Quantum Max Cut on a polyhedron of 13 triangles and 1 nonagon, with weights

On 12 qubits, hᵢⱼ = (1 − SWAPᵢⱼ)/2 projects on a singlet. Bound the top eigenvalue λ of Σ w hᵢⱼ over the 24 edges:
w = 2 on 1–2, 1–11, 2–3, 2–11, 3–12, 4–5, 4–12, 5–6, 5–12, 6–10, 7–8, 7–10, 8–9, 8–10, 9–11, 10–11, 10–12, 11–12
w = 1 on 1–9, 3–4, 3–11, 6–7, 6–12, 9–10

Bounds are rounded outwards (lower ones down, upper ones up). Percentages come from the printed bounds, and the share of λ that the matching achieves is rounded down.

Any state's score bounds λ from below. A maximum cut, {1,3,5,8,10,11} | {2,4,6,7,9,12}, misses 1–11, 3–11, 4–12, 6–7, 6–12, 8–10, 10–11, and scores 31/2 as a product state. Singlets on the matching 1–2, 3–12, 4–5, 6–10, 7–8, 9–11 leave 1/4 on the other edges, and score 12 + 30/4 = 19.5.

From above, a star of d edges has Σh ≤ (d+1)/2, so the positive parts of 2⟨h⟩ − 1 form a fractional matching. Its dual, yᵢ + yⱼ ≥ w with y = 3/2 on {2,5,8,10,11,12} and 1/2 on {1,3,4,6,7,9}, gives λ ≤ (42 + 12)/2 = 27.

Squares of Hermitian operators are nonnegative, and expand by h² = h and {hᵢⱼ, hᵢₖ} = (hᵢⱼ + hᵢₖ − hⱼₖ)/2. Images are under the 3 symmetries generated by (1 4 7)(2 5 8)(3 6 9)(10 11 12).
  (5 − 3(h₁,₂ + h₂,₃) − 2h₂,₁₁)² = 25 − 13.5(h₁,₂ + h₂,₃) − 10h₂,₁₁ − 4.5h₁,₃ − 3(h₁,₁₁ + h₃,₁₁), weight 4, 3 images
  (10 − 2h₁,₉ − 5h₈,₉ − 3h₉,₁₀ − 7h₉,₁₁)² = 100 − 21h₁,₉ − 45h₈,₉ − 30h₉,₁₀ − 56h₉,₁₁ − 5h₁,₈ − 3h₁,₁₀ − 7h₁,₁₁ − 7.5h₈,₁₀ − 17.5h₈,₁₁ − 10.5h₁₀,₁₁, weight 2, 3 images
  (3 − 2(h₁,₂ + h₁,₁₁ + h₂,₁₁))² = 9 − 6(h₁,₂ + h₁,₁₁ + h₂,₁₁), weight 15, 3 images
  (3 − 2(h₁,₉ + h₁,₁₁ + h₉,₁₁))² = 9 − 6(h₁,₉ + h₁,₁₁ + h₉,₁₁), weight 5, 3 images
  (3 − 2(h₁₀,₁₁ + h₁₀,₁₂ + h₁₁,₁₂))² = 9 − 6(h₁₀,₁₁ + h₁₀,₁₂ + h₁₁,₁₂), weight 20
The weighted sum is ≥ 0, with constant 3×4×25 + 3×2×100 + 3×15×9 + 3×5×9 + 20×9 = 1620. Dropping non-edges, each coefficient of −h should reach 72w:
  1–2, 4–5, 7–8: 4×13.5 + 15×6 = 144
  1–9, 3–4, 6–7: 2×21 + 5×6 = 72
  1–11, 4–12, 7–10: 4×3 + 2×7 + 15×6 + 5×6 = 146
  2–3, 5–6, 8–9: 4×13.5 + 2×45 = 144
  2–11, 5–12, 8–10: 4×10 + 2×7.5 + 15×6 = 145
  3–11, 6–12, 9–10: 4×3 + 2×30 = 72
  3–12, 6–10, 9–11: 2×56 + 5×6 = 142, short by 2 each
  10–11, 10–12, 11–12: 2×10.5 + 20×6 = 141, short by 3 each
Since h ≤ 1, λ ≤ (1620 + 15)/72 < 22.7084.

Diagonalization certifies 21.1195 ≤ λ ≤ 21.1196. Measured from the lower end, the stars are 28% off and these squares 7.5%. At level k of a hierarchy, a semidefinite program finds the best sum of squares of degree-k polynomials in Paulis or swaps:
  Pauli level 1 (22 moments): λ ≤ 27.8835, 32% off
  swap level 1 (517 moments, 0.3 s): λ ≤ 21.5418, 2.0% off
  Pauli level 2 (517 moments, 0.7 s): λ ≤ 21.2817, 0.77% off

Uncertified ⟨h⟩ at swap level 1 (in brackets, the top eigenstate), for one edge of each symmetry class: 0.68 (0.77) on 1–2, 0.47 (0.44) on 1–9, 0.36 (0.28) on 1–11, 0.70 (0.63) on 2–3, 0.40 (0.37) on 2–11, 0.23 (0.27) on 3–11, 0.61 (0.66) on 3–12, 0.48 (0.45) on 10–11.

Total spin 6 scores 0. For each lower total spin S, the top eigenvalue, and its bound from swap level 1 with ⟨hS²⟩ = S(S+1)⟨h⟩ imposed:
  S = 5, irrep [11,1], dimension 12 − 1 = 11: x/2 ≈ 7.054, where x⁴ − 30x³ + 297x² − 1118x + 1284 = 0; bound 7.138
  S = 4, irrep [10,2], dimension 66 − 12 = 54: 11.976; bound 12.624
  S = 3, irrep [9,3], dimension 220 − 66 = 154: 15.857; bound 16.695
  S = 2, irrep [8,4], dimension 495 − 220 = 275: 18.632; bound 19.525
  S = 1, irrep [7,5], dimension 792 − 495 = 297: 20.343; bound 21.155
  S = 0, irrep [6,6], dimension 924 − 792 = 132: 21.120; bound 21.527
Only S = 0 and 1 have bounds reaching λ.

By the printed squares alone, the matching achieves 19.5/22.7084 ≥ 85.8% of λ.